Random springs in a harmonic fcc lattice: the zero-point energy

Atoms of mass 1 (A) and 3 (B) on an infinite fcc lattice with alternating (001) layers of A and B atoms move in three dimensions. A spring along the unit vector d costs ½K(d·(x_i − x_j))², with K = 1 to first neighbours (6 springs per atom). Independently, with probability 1/2, each spring has its stiffness multiplied by 9.
Bound the quantum ground-state energy per atom, e, with ħ = 1.

Bounds and ranges, including those in percent, are rounded outwards (lower ends down, upper ends up). Gaps and other percentages come from the printed bounds.

Let ξ = 1 or 9 be the factor on a spring's stiffness, so that ξ_k = ⟨ξᵏ⟩ = 5, 41, 365, 3281. With D the force-constant matrix in mass-weighted coordinates, e = ½ tr √D per atom. This is 2.2847 to 2.2858 if every ξ = 1, and 6.8543 to 6.8573 if every ξ = 9. It is jointly concave in the ξ's and, as a trace norm, jointly convex in their square roots. By Jensen's inequality, the uniform crystal with ξ = 5 gives e ≤ 5.112, and that with ξ = 4 = ⟨√ξ⟩² gives e ≥ 4.569. The latter is also the energy of two pure domains, up to rounding.

At most μ₀ = 3 modes per atom can have ω > 0. The moments μ_k = tr Dᵏ per atom are sums over closed walks on the springs. Staying on one has the weight K(1/m_i + 1/m_j), and stepping to another at the same atom ±K/m times the cosine of their angle. Using one spring j times brings a factor ξ_j:
μ₁ = 8ξ₁ = 40
μ₂ = (104/9)ξ₂ + 20ξ₁² = 8764/9
μ₃ = (160/9)ξ₃ + (272/3)ξ₁ξ₂ + (116/3)ξ₁³ = 269180/9
μ₄ = (2336/81)ξ₄ + 192ξ₁ξ₃ + (8194/81)ξ₂² + (10292/27)ξ₁²ξ₂ + (973/27)ξ₁⁴ = 83293205/81

Now 2e sums ω over the modes, and μ_k sums ω²ᵏ. By Hölder's inequality, e ≤ ½√(μ₀μ₁) ≤ 5.478 and e ≥ ½√(μ₁³/μ₂) ≥ 4.053. Polynomials that are nonnegative for ω ≥ 0 and have no odd power beyond ω, summed over the modes, do better:
(ω − 2)²(ω − 6)²(ω² + 16ω + 76) = ω⁶ − 92ω⁴ + 3760ω² − 12288ω + 10944 ≥ 0, so 24576e ≤ 10944μ₀ + 3760μ₁ − 92μ₂ + μ₃, or e ≤ 5.028.
ω(ω − 4)²(ω − 6)²(31ω³ + 620ω² + 4444ω + 12000) = 31ω⁸ − 3368ω⁶ + 137968ω⁴ − 3200256ω² + 6912000ω ≥ 0, so 13824000e ≥ 3200256μ₁ − 137968μ₂ + 3368μ₃ − 31μ₄, or e ≥ 4.522.

Such polynomials with n double roots need the moments up to μ_2n, and the best roots are Gauss nodes. The moments are exact, from an expansion in the fluctuations of ξ with the listed number of terms.
n | μ_2n/μ_(2n−1) | terms | e ≥ | e ≤ | gap/upper bound | seconds from n − 1 to n
2 | 34.4 | 7134 | 4.554 | 4.999 | 8.9% | 0.01
3 | 38.6 | 154482 | 4.725 | 4.920 | 4.0% | 0.3
4 | 41.0 | 3223482 | 4.797 | 4.896 | 2.0% | 9
In all, 4.797 ≤ e ≤ 4.896.

The random mixture lies 4.9% to 7.2% above two pure domains. At other probabilities, with n = 3 or the domains for the lower bound:
probability | μ₁ | μ₂ | e ≥ | e ≤ | excess over domains
0.1 | 14.4 | 168.8 | 2.741 (domains) | 2.897 | at most 5.7%
0.25 | 24 | 1268/3 | 3.472 | 3.709 | 1.2% to 8.3%
0.75 | 56 | 15164/9 | 5.833 | 5.963 | 2.0% to 4.4%
0.9 | 65.6 | 98476/45 | 6.426 | 6.522 | 0.4% to 2.0%